The mixture A₁₀B₂ in a two-dimensional trap, with Gaussian forces

Ten bosons A of mass 3 and two bosons B of mass 1 move in ℝ², each with p²/2m + ½mx² (ħ = ω = 1). A pair at distance r has V = 0.5 exp(−r²) for AA, V = exp(−r²) for AB and V = 0.5 exp(−r²) for BB. E is the ground-state energy.

Bounds, including those on the pairs' levels, are rounded outwards (lower ones down, upper ones up). The gap and percentages come from the printed numbers.

The total mass is 30 + 2 = 32. Post's identity makes H − 1 a sum of pair terms ½wp² + ½kr² + V, with k = mm′/32 and w = (m + m′)²/(32mm′). Bazley's projection certifies their levels.
pair | number | k | w | √(wk) | first order | level ≥
AA | 45 | 9/32 | 1/8 | 0.1875 | 0.1875 + 0.3000 | 0.4363
AB | 20 | 3/32 | 1/6 | 0.1250 | 0.1250 + 0.4286 | 0.3260
BB | 1 | 1/32 | 1/8 | 0.06250 | 0.0625 + 0.1667 | 0.1397
So E ≥ 1 + 45 × 0.4363 + 20 × 0.3260 + 0.1397 = 27.2932.

The internal kinetic energy of A₁₀ and B₂ can be reshared, since any normalized mix of pᵢ − P/N, pⱼ − P′/N′ and two species' relative momentum is conjugate to r, with P and P′ their total momenta. A share s from N bosons of total mass M gives like pairs w = 4s/M, and n unlike pairs √w = Σ√(s(N − 1)²/Mn) + √((M + M′)²/32MM′n). A gives 0.865 (was 15/16) to AA and 0.135 (was 1/16) to AB; B gives 0.934 (was 15/16) to AB and 0.066 (was 1/16) to BB (0.37 s to optimize).
pair | w, rounded down | √(wk) | first order | level ≥
AA | 0.865 × 2/15 ≥ 0.11533 | 0.1801 | 0.1801 + 0.3048 | 0.4319
AB | [√(0.135 × 27/200) + √(0.934 × 1/40) + √(2/75)]² ≥ 0.20349 | 0.1381 | 0.1381 + 0.4043 | 0.3381
BB | 0.066 × 2 ≥ 0.13200 | 0.06423 | 0.0642 + 0.1637 | 0.1413
Now E ≥ 1 + 45 × 0.4319 + 20 × 0.3381 + 0.1413 = 27.3388.

From above take exp(−½Σar²), with a = 0.154 for AA, 0.0283 for AB and 0.0228 for BB. A pair has ⟨r²⟩ = R and ⟨exp(−r²)⟩ = (1 + R)^(−1), where R is its resistance in a network of conductances a. Modes within A have stiffness 10 × 0.154 + 2 × 0.0283 = 1.5966 and within B have stiffness 10 × 0.0283 + 2 × 0.0228 = 0.3286. Energies are rounded up.
pair | R | (1/2)a(1/m + 1/m′) | (1/2)kR | ⟨V⟩ | all such pairs
AA | 2/1.5966 ≈ 1.2527 | 0.0514 | 0.1762 | 0.2220 | 20.2320
AB | (9/10)/1.5966 + (1/2)/0.3286 + 1/0.5660 ≈ 3.8521 | 0.0189 | 0.1806 | 0.2061 | 8.1120
BB | 2/0.3286 ≈ 6.08643 | 0.0228 | 0.0952 | 0.0706 | 0.1886
With the centre of mass, E ≤ 29.5326.

So 27.3388 ≤ E ≤ 29.5326. The gap 2.1938 is 15% of the trial state's Σ|⟨V⟩| = 14.2, and resharing closed 2% of Post's. Gaussians of the unrounded widths overshoot the reshared levels by totals of 0.5550 for AA, 1.5003 for AB and 0.0353 for BB, leaving 0.1032 for the trial state's extra kinetic energy and rounding.

Changing only AB gives:
V for AB | A's share to AB | Post | reshared | upper
−exp(−r²) | 0.638 | 10.973 | 13.070 | 14.413
0.5 exp(−r²) | 0.09 | 26.143 | 26.154 | 27.190
2 exp(−r²) | 0.19 | 28.333 | 28.447 | 33.017